Charge transfer with three strictly correlated electrons on 8 sites of a kagome lattice

A finite lattice model has three electrons, at most one per site. Along two unit vectors at 60°, the sites are A (2,0), B (1,1), C (2,1), D (3,1), E (0,2), F (2,2), G (1,3), H (2,3):

    A
   B C D
  E   F
     G H

The softened Coulomb pair energy 180/(r + 2) is rounded to w = 60, 48, 45, 39, 36 at squared distances r² = 1, 3, 4, 7, 9. For 0 ≤ x ≤ 0.4 the mean occupations are ρ = A 0.1 + x, B 0.1 + x, C 0.1 + x, D 0.4 − x, E 0.2, F 0.6 − x, G 0.5, H 1 − x. A plan is a mixture of configurations (lists of occupied sites) with these means, and V(x) is the least mean repulsion of any plan.

The pair energies are
   B  C  D  E  F  G  H
A 60 60 48 45 45 39 36
B    60 45 60 48 45 39
C       60 48 60 48 45
D          39 60 45 48
E             45 48 39
F                60 60
G                   60

Lower bounds. For a potential u on the sites, let c be the least of repulsion minus summed u over the 56 configurations. Averaging over a plan gives V(x) ≥ c + Σ u_i ρ_i(x), a line of slope u_A + u_B + u_C − u_D − u_F − u_H. Each u below is optimal at the stated x, and a configuration that attains c is in brackets.
1. At x = 0, u = (0, 6, 24, 24, 3, 51, 39, 39) has c = 141 − 90 = 51 (AFH) and Σuρ = 102.3 − 84x, so V ≥ 153.3 − 84x.
2. At x = 0.4, u = (6, 15, 18, 0, 3, 18, 18, 9) has c = 120 − 18 = 102 (AEH) and Σuρ = 33.3 + 12x, so V ≥ 135.3 + 12x.
3. Lines 1 and 2 cross at x ≈ 0.19, where u = (0, 6, 18, 12, 0, 27, 21, 18) has c = 144 − 48 = 96 (AFG) and Σuρ = 51.9 − 33x, so V ≥ 147.9 − 33x.
4. Lines 1 and 3 cross at x ≈ 0.11, where u = (0, 6, 18, 18, 3, 36, 30, 27) has c = 144 − 66 = 78 (AFG) and Σuρ = 73.8 − 57x, so V ≥ 151.8 − 57x.
5. Lines 2 and 3 cross at x = 0.28, where u = (6, 12, 24, 12, 0, 27, 21, 18) has c = 144 − 54 = 90 (AFG) and Σuρ = 53.7 − 15x, so V ≥ 143.7 − 15x.
6. Lines 1 and 4 cross at x ≈ 0.06, where u = (0, 6, 21, 21, 3, 39, 30, 27) has c = 144 − 69 = 75 (AFG) and Σuρ = 77.1 − 60x, so V ≥ 152.1 − 60x.
7. Lines 3 and 4 cross at x ≈ 0.16, where u = (0, 6, 18, 18, 0, 33, 27, 24) has c = 144 − 60 = 84 (AFG) and Σuρ = 66.9 − 51x, so V ≥ 150.9 − 51x.
8. Lines 2 and 5 cross at x ≈ 0.31, where u = (3, 12, 15, 0, 0, 18, 15, 9) has c = 120 − 12 = 108 (AEH) and Σuρ = 30.3 + 3x, so V ≥ 138.3 + 3x.

Upper bounds. At both ends, and wherever the highest line changes, a plan attains it:
x = 0: 0.4 DGH + 0.2 EFH + 0.1 AFH + 0.1 BFH + 0.1 CFH + 0.1 FGH costs 0.4·153 + 0.2·144 + 0.1·141 + 0.1·147 + 0.1·165 + 0.1·180 = 153.3.
Lines 1 and 6, x = 1.2/24 = 0.05: 0.3 DGH + 0.2 EFH + 0.15 AFH + 0.15 BFH + 0.15 CGH + 0.05 DFG costs 0.3·153 + 0.2·144 + 0.15·141 + 0.15·147 + 0.15·153 + 0.05·165 = 149.1.
Lines 6 and 4, x = 0.3/3 = 0.1: 0.2 BFH + 0.2 CGH + 0.2 DGH + 0.1 AFG + 0.1 AFH + 0.1 DEH + 0.1 EFH costs 0.2·147 + 0.2·153 + 0.2·153 + 0.1·144 + 0.1·141 + 0.1·126 + 0.1·144 = 146.1.
Lines 4 and 7, x = 0.9/6 = 0.15: 0.25 BFH + 0.25 CGH + 0.2 DEH + 0.15 AFG + 0.05 AFH + 0.05 AGH + 0.05 DGH costs 0.25·147 + 0.25·153 + 0.2·126 + 0.15·144 + 0.05·141 + 0.05·135 + 0.05·153 = 143.25.
Lines 7 and 3, x = 3/18 = 1/6: 4/15 CGH + 7/30 BFH + 0.2 DEH + 2/15 AFG + 1/15 AFH + 1/15 AGH + 1/30 BDG costs (4/15)·153 + (7/30)·147 + 0.2·126 + (2/15)·144 + (1/15)·141 + (1/15)·135 + (1/30)·135 = 142.4.
Lines 3 and 5, x = 4.2/18 = 7/30: 0.2 CEH + 1/6 BDG + 1/6 BFH + 2/15 AFH + 2/15 AGH + 2/15 CGH + 1/15 AFG costs 0.2·132 + (1/6)·135 + (1/6)·147 + (2/15)·141 + (2/15)·135 + (2/15)·153 + (1/15)·144 = 140.2.
Lines 5 and 8, x = 5.4/18 = 0.3: 0.2 AFG + 0.2 AGH + 0.2 BCH + 0.2 CEH + 0.1 BDG + 0.1 BFH costs 0.2·144 + 0.2·135 + 0.2·144 + 0.2·132 + 0.1·135 + 0.1·147 = 139.2.
Lines 8 and 2, x = 3/9 = 1/3: 0.3 BCH + 4/15 AFG + 2/15 CEH + 0.1 AGH + 1/15 AEH + 1/15 BDG + 1/15 BGH costs 0.3·144 + (4/15)·144 + (2/15)·132 + 0.1·135 + (1/15)·120 + (1/15)·135 + (1/15)·144 = 139.3.
x = 0.4: 0.3 BCH + 0.2 AEH + 0.2 AFG + 0.2 BCG + 0.1 AGH costs 0.3·144 + 0.2·120 + 0.2·144 + 0.2·153 + 0.1·135 = 140.1.
Mixing neighbouring plans attains it in between, so V is exact throughout. Its greatest sag below its end-to-end chord is 5.4, and relative to that the largest gap was 77% with 2 lines, 25% with 3, 16% with 4 and 3.7% with 5 to 7.

At a kink two potentials are optimal, so their difference stops a combination of counts n from fluctuating:
x | slope | in every optimal plan
0.05 | −84 → −60 | 4n(FH) + 3n(G) + n(CD) = 8, and also n(FGH) = 2
0.1 | −60 → −57 | n(CDF) = 1
0.15 | −57 → −51 | n(ABCD) = 1
1/6 | −51 → −33 | n(ABCE) = 1
7/30 | −33 → −15 | n(ABC) = 1
0.3 | −15 → 3 | 3n(BE) + 2n(A) + n(G) − n(D) = 3, and also n(ABE) = 1
1/3 | 3 → 12 | n(DFH) = 1
For any bias b between −84 and −60, V(x) − bx is least at x = 0.05.